Is Seidl's plan optimal for three electrons with a softened Coulomb repulsion?

On a continuous line, the unit cells from x = 0 to 11 have constant densities ρ = A 0.4, B 0.4, C 0.3, D 0.1, E 0.1, F 0.2, G 0.4, H 0.4, J 0.4, K 0.2, L 0.1. Pairs at distance d repel with w = 1/√(d² + 25). V is the least mean repulsion of any plan, a joint distribution of the 3 positions with density ρ.

Bounds on V are rounded outwards (lower ones down, upper ones up), and percentages come from the printed numbers. Numbers after “at least” are rounded down, and those after “within” up, as is the constant κ.

With ∫xρ = 15.4 and ∫x²ρ = 109.80, the mean d² of a pair is at most (109.80 − 237.16/3) ≈ 30.7, which would need a fixed centre of mass. As w is falling and convex in d², V ≥ 0.401.

The running totals of ρ are 0.4, 0.8, 1.1, 1.2, 1.3, 1.5, 1.9, 2.3, 2.7, 2.9, 3. Seidl's plan puts particles where they reach t, t + 1 and t + 2, for t uniform in (0, 1), moving linearly through
t | positions | repulsion, at the unrounded positions
0 | 0, 2.67, 7.25 | 0.437
0.1 | 0.25, 3, 7.5 | 0.437
0.2 | 0.5, 4, 7.75 | 0.437
0.3 | 0.75, 5, 8 | 0.437
0.4 | 1, 5.5, 8.25 | 0.437
0.5 | 1.25, 6, 8.5 | 0.437
0.7 | 1.75, 6.5, 9 | 0.437
0.8 | 2, 6.75, 9.5 | 0.431
0.9 | 2.33, 7, 10 | 0.427
1 | 2.67, 7.25, 11 | 0.410
Integrating over t gives V ≤ 0.43440188. The plan would be optimal if w were convex in d, but w is concave below d ≈ 3.54. The tangent at d = 6.37 stays under w down to 0, and using it on that stretch makes w convex and gives V ≥ 0.42369899. The two differ because neighbours come within 2.50.

A plan on cell centres becomes a continuous one, with the same distances, when all particles slide together across their cells. This one gives V ≤ 0.43271:
probability | cells | d | repulsion, rounded
0.1 | AEJ | 4, 8, 4 | 0.15617 + 0.10600 + 0.15617 = 0.41834
0.1 | AFJ | 5, 8, 3 | 0.14142 + 0.10600 + 0.17150 = 0.41892
0.2 | AGH | 6, 7, 1 | 0.12804 + 0.11625 + 0.19612 = 0.44041
0.1 | BFK | 4, 8, 4 | 0.15617 + 0.10600 + 0.15617 = 0.41834
0.1 | BGJ | 5, 7, 2 | 0.14142 + 0.11625 + 0.18570 = 0.44337
0.1 | BGL | 5, 9, 4 | 0.14142 + 0.09713 + 0.15617 = 0.39472
0.1 | BHH | 6, 6, 0 | 0.12804 + 0.12804 + 0.20000 = 0.45608
0.1 | CCJ | 0, 6, 6 | 0.20000 + 0.12804 + 0.12804 = 0.45608
0.1 | CDK | 1, 7, 6 | 0.19612 + 0.11625 + 0.12804 = 0.44041

For a lower bound, take any plan and round each coordinate up or down at random, independently and without bias, to a mesh of spacing h. That adds a variance of h²/6 on average, so if w″ ≤ κ the repulsion rises by at most κh²/6 for each pair, or κh²/2 in all. Here w″ peaks at d² = 37.5, and κ = 0.00162 suffices. Whatever the plan, each cell's weight goes equally to its ends, giving node occupations m. So for any potential u on the nodes, the rounded plan costs at least the mesh bound, Σmu + min(repulsion − Σu), minimized over all their configurations. For h = 1, with an optimal u rounded:
x = 0, 1, 2, 3, 4, 5, 6, 7, 8, 9, 10, 11: m = 0.2, 0.4, 0.35, 0.2, 0.1, 0.15, 0.3, 0.4, 0.4, 0.3, 0.15, 0.05; u = 0.02421, 0.04808, 0.07309, 0.08876, 0.09113, 0.09171, 0.09228, 0.08931, 0.07364, 0.0492, 0.02362, 0
Rounded down, Σmu is 0.201444 and the minimum is 0.229349, with particles at 2, 6 and 9.

Finer meshes, with upper bounds from sliding plans across cells of side h (the best of which stands for V in gap/V), give
h | nodes | mesh bound | κh²/2, rounded up | V ≥ | V ≤ | gap/V | time
1 | 12 | 0.43079 | 0.00081 | 0.42998 | 0.43271 | 0.63% | 0.02 s
1/2 | 23 | 0.43125 | 0.00021 | 0.43104 | 0.43177 | 0.17% | 0.01 s
1/4 | 45 | 0.431431 | 0.000051 | 0.431380 | 0.431570 | 0.044% | 0.03 s
1/8 | 89 | 0.431483 | 0.000013 | 0.431470 | 0.431512 | 0.0097% | 0.1 s
1/16 | 177 | 0.4314921 | 0.0000032 | 0.4314889 | 0.4315003 | 0.0026% | 0.5 s
1/32 | 353 | 0.43149515 | 0.00000080 | 0.43149435 | 0.43149705 | 0.00063% | 4 s

In the finest mesh plan, particles can coincide, and the centre of mass has variance 0.32, against 1.0 in Seidl's. A particle's mean distance to its nearest neighbour, by its cell, is (uncertified)
cell | A | B | C | D | E | F | G | H | J | K | L
Seidl's plan | 3.52 | 4.72 | 4.01 | 3.12 | 3.35 | 2.75 | 2.62 | 3.85 | 2.62 | 2.75 | 3.38
mesh plan | 5.17 | 4.77 | 0.95 | 2.02 | 3.83 | 3.67 | 2.16 | 0.64 | 4.16 | 4.10 | 4.28

The best of these bounds are 0.43149435 ≤ V ≤ 0.43149705, so Seidl's plan is too high by at least 0.67%. Changing the range in w = 1/√(d² + s), and taking the better of the mesh h = 1/16 and the bounds from Seidl's plan:
s | V ≥ | V ≤ | Seidl's plan | which is
2.25 | 0.6561 | 0.6562 | 0.6562 | optimal, as the tangent at d = 1.91 leaves w unchanged at all its distances
9 | 0.552062 | 0.552098 | 0.552305 | too high by at least 0.037%
64 | 0.31525 | 0.31527 | 0.31845 | too high by at least 1.0%
225 | 0.188157 | 0.188159 | 0.189136 | too high by at least 0.51%